Anharmonic zero-point energy of the arsine cation

In dimensionless normal coordinates q ∈ ℝ⁶, without rotational and Coriolis terms, model the arsine cation (SMILES [AsH3+]) by H = Σωᵢ(pᵢ² + qᵢ²)/2 + V₃ + V₄ + 0.8Σqᵢ⁶, with pᵢ = −i∂ᵢ. In cm⁻¹, ω₁ = 2320 (As–H stretch), ω₂ = 2320 (As–H stretch), ω₃ = 2251 (As–H stretch), ω₄ = 921 (bend), ω₅ = 921 (bend) and ω₆ = 703 (bend), and

V₃ = −89q₁³ − 379(q₁²q₃ + q₂²q₃) + 267q₁q₂² + 97q₂q₄q₅ − 131q₃³ + 67(q₃q₄² + q₃q₅²) + 138q₃q₆² + 44q₄q₅² − 52q₆³,
V₄ = 14(q₁⁴ + q₂⁴) + 27q₁²q₂² + 55(q₁²q₃² + q₂²q₃²) − 15(q₁²q₄² + q₂²q₅²) − 39(q₁²q₅² + q₂²q₄²) − 37(q₁²q₆² + q₂²q₆²) − 78q₁q₂²q₃ + 9.6q₃⁴ − 24(q₃²q₄² + q₃²q₅²) − 34q₃²q₆² + 1.6(q₄⁴ + q₅⁴) + 3.1q₄²q₅² + 4(q₄²q₆² + q₅²q₆²) − 1.1q₆⁴.

These are the leading terms, rounded, of a fit to B3LYP/def2-TZVPP gradients (dropping the other terms can break the symmetry), and the sextic wall is added by hand. Bound the lowest eigenvalue E. All claims are about this model, not about experiment.

Bounds, including any figure marked "at least", are rounded outwards (lower ones down, upper ones up), and the threshold for t is rounded up. Widths and percentages come from the printed numbers.

The wall is needed. Without it, the potential along q = t(0, 0, 0, 0, 0, 1) is 351.5t² − 52t³ − 1.1t⁴, negative beyond t = 6.00, so a wave packet moved out there has arbitrarily low energy.

The harmonic ground state has energy 4718, plus ¾(28 + 9.6 + 3.2 − 1.1) + ¼(27 + 110 − 30 − 78 − 74 − 48 − 34 + 3.1 + 8) = 0.8 from V₄ and 9 from the wall. So E ≤ 4727.8. At second order, V₃'s mean slopes lower this by 439.5²/4502 + 22²/1842 + 78²/1406 = 47.50, and its three-quantum states by 19.01 (5.21 from q₁²q₃). The result, 4661.29, is no bound.

For polynomials Wᵢ(q), ‖(∂ᵢ + Wᵢ)ψ‖² ≥ 0 says that pᵢ² ≥ ∂ᵢWᵢ − Wᵢ². So E ≥ L if the potential plus Σωᵢ(∂ᵢWᵢ − Wᵢ²)/2 − L is a sum of squares. A semidefinite program finds W and Gram matrices of sizes 50 and 34, which are then made exact and checked. The slack is the distance from L to the best upper bound, 4661.75, relative to the 66.1 by which the harmonic state lies above that.

terms in Wᵢ | coefficients | L | slack | time
linear | 24 | 2564.0 | 3170% | 1.3 s
linear, and qᵢ², qᵢ³ | 34 | 3963.1 | 1060% | 900 ms
any quadratic (without qᵢ³) | 92 | 3822.8 | 1270% | 1.1 s
cubic in qᵢ and one other mode | 132 | 4613.2 | 73% | 1.3 s
any cubic | 268 | 4647.9 | 21% | 3.2 s

Ritz's method gives E ≤ 4680.29 with up to 2 quanta (28 states), 4662.07 with up to 4 quanta (210 states), 4661.78 with up to 6 quanta (924 states) and 4661.75 with up to 10 quanta (8008 states).

The last certificate's largest terms are

W₁ ≈ 0.992q₁ − 0.103q₁q₃ − 0.039q₁² + 0.022q₂²
W₂ ≈ 0.996q₂ − 0.11q₂q₃ + 0.09q₁q₂ + 0.025q₄q₅
W₃ ≈ 0.995q₃ − 0.139 − 0.059q₁² − 0.057q₃²
W₄ ≈ 0.993q₄ + 0.04q₃q₄ − 0.023q₂²q₄ + 0.021q₂q₅
W₅ ≈ 0.993q₅ + 0.039q₃q₅ + 0.032q₄q₅ − 0.025q₁²q₅
W₆ ≈ 0.955q₆ − 0.09 + 0.087q₃q₆ − 0.078q₆²

To first order, −379q₁²q₃ calls for 2·(−379)/6891 = −0.11 as the coefficient of q₁q₃ in W₁; the optimum has −0.10. The dual program is a relaxation: it minimizes the energy over moments of q that obey just these inequalities. The next table gives the fall in L when one Wᵢ alone is kept linear, and uncertified moments for linear W / cubic W / the best Ritz state.

mode | loss | ⟨q⟩ | ⟨q²⟩ | ⟨q⁴⟩
1 (2320) | 150 | 0.057 / 0.005 / 0.006 | 0.981 / 0.520 / 0.515 | 19.57 / 0.75 / 0.80
2 (2320) | 210 | 0 | 1.078 / 0.518 / 0.514 | 22.62 / 0.72 / 0.79
3 (2251) | 130 | 0.082 / 0.194 / 0.190 | 0.933 / 0.558 / 0.551 | 13.46 / 0.85 / 0.93
4 (921) | 2.0 | −0.037 / −0.025 / −0.025 | 0.974 / 0.511 / 0.508 | 18.72 / 0.79 / 0.77
5 (921) | 1.9 | 0 | 0.951 / 0.512 / 0.508 | 18.25 / 0.79 / 0.77
6 (703) | 66 | 0.412 / 0.138 / 0.134 | 2.015 / 0.572 / 0.563 | 41.14 / 1.03 / 0.99

Of the first row's slack, the second row (one-mode terms) removes 67%, and the fourth (those and pairs of modes) 98%. For this model of the arsine cation, 4647.9 ≤ E ≤ 4661.75, a width of 0.30% of E. The harmonic value 4718 is too high by at least 56, and the second-order one is not excluded. With the wall raised from 0.8, the same methods give [4664, 4683] (width 19) at 2.4 and [4707, 4744] (width 37) at 8.

Gaps and ratios use the printed bounds unless stated. Intermediate decimals and uncertified values are each rounded from full precision. The final lower bound is the row 'any cubic', and needs its whole certificate, not just the terms printed.